Two fermions and an impurity in a one-dimensional trap

Two identical fermions A of mass 1 and an atom B of mass 1 move on a continuous line, each in a harmonic trap with ħ = ω = 1. Pairs repel by gδ(x − x′), with g(AB) = 10. E is the lowest level of even parity of the internal motion, without the centre of mass's ½.

Bounds are rounded outwards (lower ones down, upper ones up); a tiny safety margin can shift even round values. Gaps come from the printed numbers.

In mass-scaled coordinates this is a plane oscillator, where a pair of reduced mass μ makes a δ line of strength γ = g√μ: 10√(1/2) = 7.0711 for AB. Each ordering fills a wedge of angle φ, with cos²φ = (1/2) × (1/2)/1² = 1/4 (60.00°) for AAB and cos²φ = (1/2) × (1/2)/1² = 1/4 (60.00°) for ABA. Free levels are 3, 5, 5, 7, 7, 7, 9, 9, …, and hard cores on all three pairs give 1 + 180°/60.00° in AAB, so 3 ≤ E ≤ 4.

In the free state with (1, 1) quanta along and across AA, √π V = 2 × 7.0711 × 9/16 ≈ 7.955, so first order estimates 3 + 7.955/√π = 7.488, beyond even the hard-core value.

Weinstein weakens each line by letting it act on only n Hermite modes. With G their free resolvent, each negative eigenvalue of 1/γ + G(ε) is a level lifted above ε. Take ε = 3.41 and the mode exp(−x²/2), which leaves 2.91 for the motion across. On one line G = Γ(−1.205)/2Γ(−0.705) = −0.548268. Between lines √π G = Σⱼ C(2j, j) 4⁻ʲ cos²ʲφ/(2j + 1 − ε):
AB and the other AB: −1/2.41 − (1/8)/0.41 + (3/128)/1.59 + (5/1024)/3.59 + 0.00107/5.59 + …, so the whole series gives G = −0.396899.
On the normalized difference of the AB modes, 1/γ + G = 0.141421 − 0.548268 + 0.396899 ≈ −0.0099. Of one free level under 3.41, none can stay, so E ≥ 3.41. At 3.46, 0.052 lifts zero of one, too few.

Rayleigh–Ritz with polynomials in each wedge's polar coordinates gives upper bounds. Gaps are relative to the shift from 3, about 0.871.
n | trial functions | lower | upper | gap | time
1 | hard cores | 3.41 | 4.00 | 68% | 50 ms
2 | 10 | 3.871 | 3.957 | 9.9% | 50 ms
4 | 36 | 3.871366 | 3.871381 | 0.0017% | 60 ms
8 | 78 | 3.87136626 | 3.87136628 | 2.3×10⁻⁶% | 70 ms
So 3.87136626 ≤ E ≤ 3.87136628.

The same methods enclose the other low levels of this symmetry.
level | free | bounds (lower at n = 8) | all cores hard
second | 5 | [5.846566, 5.846567] | 3 + 180°/60.00° ≈ 6.000 in AAB
third | 5 | [6.514464, 6.514465] | 1 + 360°/60.00° ≈ 7.000 in AAB
fourth | 7 | [7.000000, 7.000001] | 1 + 360°/60.00° ≈ 7.000 in ABA
fifth | 7 | [7.825223, 7.825224] | 5 + 180°/60.00° ≈ 8.000 in AAB
sixth | 7 | [8.471065, 8.471071] | 3 + 360°/60.00° ≈ 9.000 in AAB

Scaling all couplings:
g(AB) | lower at n = 16 | upper
1 | 3.3380114 | 3.3380115
5 | 3.7593632 | 3.7593633
20 | 3.9339759 | 3.9339760
100 | 3.9865798 | 3.9865799